The one-dimensional soft-Coulomb model of H₃

Three electrons on a continuous line repel by w(r) = 1/√(r² + 1), in atomic units. Fixed nuclei of charges 1, 1 and 1 at x = −2.25, 0.25 and 2.25 attract each with v(x) = −1/√((x + 2.25)² + 1) − 1/√((x − 0.25)² + 1) − 1/√((x − 2.25)² + 1). E is the lowest doublet, and E′ the lowest quartet. Nuclear repulsion is not included.

Bounds, including those on v, orbital energies and Onsager's cost, are rounded outwards (lower ones down, upper ones up). Gaps and the percentage recovered come from the printed numbers.

Cutting the line at ±15 with Neumann conditions can only lower E, and v ≥ −0.204 outside. With one, two or three electrons out there, their repulsion dropped and the rest bounded as below, the energy is at least −2.645 − 0.204 = −2.849, −1.599 − 2 × 0.204 = −2.007 or −3 × 0.204 = −0.612. So a lower bound for |x| < 15 holds on the whole line, up to −2.849.

At the nuclei, v(−2.25) = −1 − 1/√7.25 − 1/√21.25 = −1.588, v(0.25) = −1/√7.25 − 1 − 1/√5 = −1.819 and v(2.25) = −1/√21.25 − 1/√5 − 1 = −1.664. Inside the cuts, orbitals 1 to 4 have energies of at least −1.599, −1.296, −0.988, −0.657. Dropping w gives E ≥ −2 × 1.599 − 1.296 = −4.494.

Onsager: w is positive definite, so the three electrons with countercharges 0.8, 0.9 and 0.8 at −2.25, 0.25 and 2.25 have energy ≥ 0, self-terms included. In place of their repulsion, v becomes −0.2/√((x + 2.25)² + 1) − 0.1/√((x − 0.25)² + 1) − 0.2/√((x − 2.25)² + 1), at a cost of ½(3 + 0.8² + 0.9² + 0.8²)w(0) + 0.72w(2) + 0.72w(2.5) + 0.64w(4.5) ≤ 3.274. The new levels inside the cuts give E ≥ −2 × 0.222 − 0.121 − 3.274 = −3.839, recovering 49% of w's effect (about 1.35).

A preliminary trial state gives E ≤ −3.14. Bazley's inequality w ≥ P[P(w + c)⁻¹P]⁻¹P − c holds for any projection P and shift c > 0. If P keeps the orbital products with energy under the cutoff −3.14 + 3c, all others stay at or above −3.14, and a finite matrix gives the bound. Projected singly, the pairs in the orbitals (1,1,2), even or odd under exchange, would trade means for harmonic means:
pair | number | ⟨w⟩ | 1/⟨1/(w + 0.1)⟩ − 0.1
(1,1) even | 1 | 0.643 | 0.557
(1,2) odd | 1.5 | 0.497 − 0.128 ≈ 0.369 | 0.330
(1,2) even | 0.5 | 0.497 + 0.128 ≈ 0.625 | 0.536
First order is about −4.494 + 0.643 + 1.5 × 0.369 + 0.5 × 0.625 ≈ −2.985. The cutoff −2.84 keeps 50 doublets and gives −3.157. The best trial state's main configurations in the first eight orbitals have these uncertified weights.
orbitals | energy | in that matrix's lowest state | in the best trial state
(1,1,2) | −2 × 1.599 − 1.296 = −4.494 | 0.7719 | 0.7558
(1,2,3) | −1.599 − 1.296 − 0.988 = −3.883 | 0.1249 | 0.1313
(1,1,4) | −2 × 1.599 − 0.657 = −3.855 | 0.0622 | 0.0659
(1,1,3) | −2 × 1.599 − 0.988 = −4.186 | 0.0236 | 0.0230
(1,3,4) | −1.599 − 0.988 − 0.657 = −3.244 | 0.0042 | 0.0053
(2,3,3) | −1.296 − 2 × 0.988 = −3.272 | 0.0038 | 0.0045
(2,2,4) | −2 × 1.296 − 0.657 = −3.249 | 0.0017 | 0.0022
all others | – | 0.0077 | 0.0120

Rayleigh–Ritz with walls at ±15 gives upper bounds, and gaps are relative to w's effect, 1.35.
c | cutoff | Neumann states | lower | upper | gap | time
0.1 | −2.84 | 50 | −3.157 | −3.141 | 1.2% | 50 ms
0.3 | −2.24 | 134 | −3.1511 | −3.1465 | 0.34% | 70 ms
0.5 | −1.64 | 325 | −3.1496 | −3.1475 | 0.16% | 0.12 s
1 | −0.14 | 1324 | −3.14847 | −3.14797 | 0.037% | 1.6 s
At the fixed cutoff −1.64, c = 0.025 gives −3.1516, c = 0.25 gives −3.1503, c = 0.5 gives −3.1496 and c = 0.55 gives only the omitted states' −1.64 − 3 × 0.55 = −3.29. Altogether −3.14847 ≤ E ≤ −3.14797.

The same method encloses the other state.
state | bound without w (inside the cuts) | main orbitals and weight | lower | upper | minus E
lowest quartet | −3.883 | (1,2,3), 86% | −2.88273 | −2.88255 | [0.26524, 0.26592]

Moving the three nuclei gives:
spacings | nuclear repulsion | that plus E | E′ − E
1.5, 1 | w(1) + w(1.5) + w(2.5) = 1.6332 | [−2.0274, −2.0250] | [0.52883, 0.53212]
2, 1.5 | w(1.5) + w(2) + w(3.5) = 1.2766 | [−2.1100, −2.1083] | [0.38713, 0.38954]
2.5, 2 | w(2) + w(2.5) + w(4.5) = 1.035535 | [−2.11294, −2.11243] | [0.26524, 0.26592]
3, 2.5 | w(2.5) + w(3) + w(5.5) = 0.8665 | [−2.0871, −2.0857] | [0.16632, 0.16858]
4, 3.5 | w(3.5) + w(4) + w(7.5) = 0.6494 | [−2.03282, −2.03242] | [0.05075, 0.05145]
So along this path the total has a local minimum between (2, 1.5) and (3, 2.5).